Which solvable potential comes closest to a power-law potential?

In the continuum in three dimensions, H = −∇² + V(r) (ħ = 1, mass ½), with V(r) = r^(3/4). With n radial nodes, bound the levels (n = 0, ℓ = 0), (n = 0, ℓ = 1), (n = 0, ℓ = 2) and (n = 1, ℓ = 1) by pointwise comparison with solvable potentials. Errors, in brackets, are relative to the kinetic energy.

Bounds are rounded outwards (lower ones down, upper ones up). Errors and the gap come from the printed numbers.

Let U be V plus the centrifugal term. If U − W ≥ c everywhere, min–max puts each level above c plus W's level, and U − W ≤ c puts it below. Each c is proved in interval arithmetic, for rounded parameters. Only some of the forms tried are listed. On each side the last is the best, leaving aside any that barely improves on a simpler one. Errors are measured from the middle of the node count's interval.

For n = 0, ℓ = 0, U = r^(3/4), and a validated node count gives 2.1081 < E < 2.1082, with a kinetic energy near 0.575.
- The Coulomb form, W = s(s − 1)/r² − b/r, has the level −b²/(2n + 2s)². With s = 1 and b = 1.4: W = −1.4/r and U − W ≥ 2.2867, tightest at r ≈ 1.4. Adding −(1.4/2)² ≈ −0.4900 gives E ≥ 1.796 (54%).
- The Pöschl–Teller form, W = α²s(s − 1)/sinh²(αr) − α²b(b + 1) sech²(αr), has the level −α²(b − s − 2n)² if b > s + 2n. With α = 0.38, s = 0.93 and b = 3.52: W = −0.00940044/sinh²(0.38r) − 2.29746176 sech²(0.38r) and U − W ≥ 3.036, tightest at r ≈ 0.68 and 2.5. Adding −(0.38·2.59)² ≈ −0.9686 gives E ≥ 2.067 (7.2%).
- From below, the search found no gain from moving s away from 1 in the Coulomb form.
- The oscillator form, W = s(s − 1)/r² + b²r², has the level b(4n + 2s + 1). With s = 1 and b = 0.408: W = 0.166464r² and U − W ≤ 1.0175, tightest at r ≈ 1.9. Adding 0.408·3 ≈ 1.2240 gives E ≤ 2.242 (23%).
- The trigonometric Rosen–Morse form, W = s(s − 1)α²/sin²(αr) − bα cot(αr), has the level −b²/(2n + 2s)² + α²(n + s)² inside a wall at π/α. With α = 0.61, s = 1.35 and b = 1.57: W = 0.17581725/sin²(0.61r) − 0.9577 cot(0.61r) and U − W ≤ 1.8572, tightest at r ≈ 0.78 and 2.6. Adding 0.8235² − (1.57/2.7)² ≈ 0.3400 gives E ≤ 2.198 (16%).
- From above, the search found no gain from moving s away from 1 in the oscillator form.
The gap is 23%. This is how far the two best curves lie from U:
r | 0.46 | 0.97 | 1.7 | 2.7 | 3.8
probability inside r | 2% | 15% | 49% | 86% | 98%
Pöschl–Teller, below | 0.056 | 0.019 | 0.026 | 0.004 | 0.147
trigonometric Rosen–Morse, above | 0.268 | 0.020 | 0.040 | 0.001 | 0.349

For n = 0, ℓ = 1, U = r^(3/4) + 2/r², and a validated node count gives 2.8538 < E < 2.8539, with a kinetic energy near 0.778.
- Coulomb, with s = 2 and b = 3.38: W = 2/r² − 3.38/r and U − W ≥ 3.3362, tightest at r ≈ 2.4. Adding −(3.38/4)² ≈ −0.7140 gives E ≥ 2.622 (30%).
- Pöschl–Teller, with α = 0.24, s = 1.86 and b = 6.74: W = 0.09213696/sinh²(0.24r) − 3.00485376 sech²(0.24r) and U − W ≥ 4.2098, tightest at r ≈ 1.5 and 3.4. Adding −(0.24·4.88)² ≈ −1.3717 gives E ≥ 2.838 (2.0%).
- Oscillator, with s = 2 and b = 0.324: W = 2/r² + 0.104976r² and U − W ≤ 1.3417, tightest at r ≈ 2.8. Adding 0.324·5 ≈ 1.6200 gives E ≤ 2.962 (14%).
- Trigonometric Rosen–Morse, with α = 0.38, s = 2.58 and b = 3.75: W = 0.58863216/sin²(0.38r) − 1.425 cot(0.38r) and U − W ≤ 2.4481, tightest at r ≈ 1.6 and 3.5. Adding 0.9804² − (3.75/5.16)² ≈ 0.4330 gives E ≤ 2.882 (3.6%).

For n = 0, ℓ = 2, U = r^(3/4) + 6/r², and a validated node count gives 3.46507 < E < 3.46508, with a kinetic energy near 0.945.
- Coulomb, with s = 3 and b = 5.68: W = 6/r² − 5.68/r and U − W ≥ 4.1674, tightest at r ≈ 3.2. Adding −(5.68/6)² ≈ −0.8962 gives E ≥ 3.271 (21%).
- Pöschl–Teller, with α = 0.18, s = 2.78 and b = 10.1: W = 0.16032816/sinh²(0.18r) − 3.632364 sech²(0.18r) and U − W ≥ 5.19177, tightest at r ≈ 2.3 and 4.3. Adding −(0.18·7.32)² ≈ −1.73607 gives E ≥ 3.4557 (0.99%).
- Oscillator, with s = 3 and b = 0.277: W = 6/r² + 0.076729r² and U − W ≤ 1.6193, tightest at r ≈ 3.6. Adding 0.277·7 ≈ 1.9390 gives E ≤ 3.559 (9.9%).
- Trigonometric Rosen–Morse, with α = 0.29, s = 3.77 and b = 6: W = 0.87824789/sin²(0.29r) − 1.74 cot(0.29r) and U − W ≤ 2.9174, tightest at r ≈ 2.2 and 4.3. Adding 1.0933² − (6/7.54)² ≈ 0.5621 gives E ≤ 3.480 (1.6%).

For n = 1, ℓ = 1, U = r^(3/4) + 2/r², and a validated node count gives 3.8539 < E < 3.8540, with a kinetic energy near 1.05.
- Coulomb, with s = 2 and b = 5.65: W = 2/r² − 5.65/r and U − W ≥ 4.158, tightest at r ≈ 3.2. Adding −(5.65/6)² ≈ −0.887 gives E ≥ 3.27 (56%).
- Pöschl–Teller, with α = 0.19, s = 1.84 and b = 9.82: W = 0.05579616/sinh²(0.19r) − 3.83571164 sech²(0.19r) and U − W ≥ 5.1138, tightest at r ≈ 1.4 and 4.9. Adding −(0.19·5.98)² ≈ −1.2910 gives E ≥ 3.822 (3.0%).
- Oscillator, with s = 2 and b = 0.247: W = 2/r² + 0.061009r² and U − W ≤ 1.859, tightest at r ≈ 4.3. Adding 0.247·9 ≈ 2.223 gives E ≤ 4.09 (22%).
- Trigonometric Rosen–Morse, with α = 0.3, s = 2.81 and b = 5.23: W = 0.457749/sin²(0.3r) − 1.569 cot(0.3r) and U − W ≤ 3.0767, tightest at r ≈ 1.5 and 5.2. Adding 1.143² − (5.23/7.62)² ≈ 0.8354 gives E ≤ 3.913 (5.6%).

By these comparisons, the step from (n = 0, ℓ = 2) up to (n = 1, ℓ = 1) is between 0.34 and 0.46, which proves their order.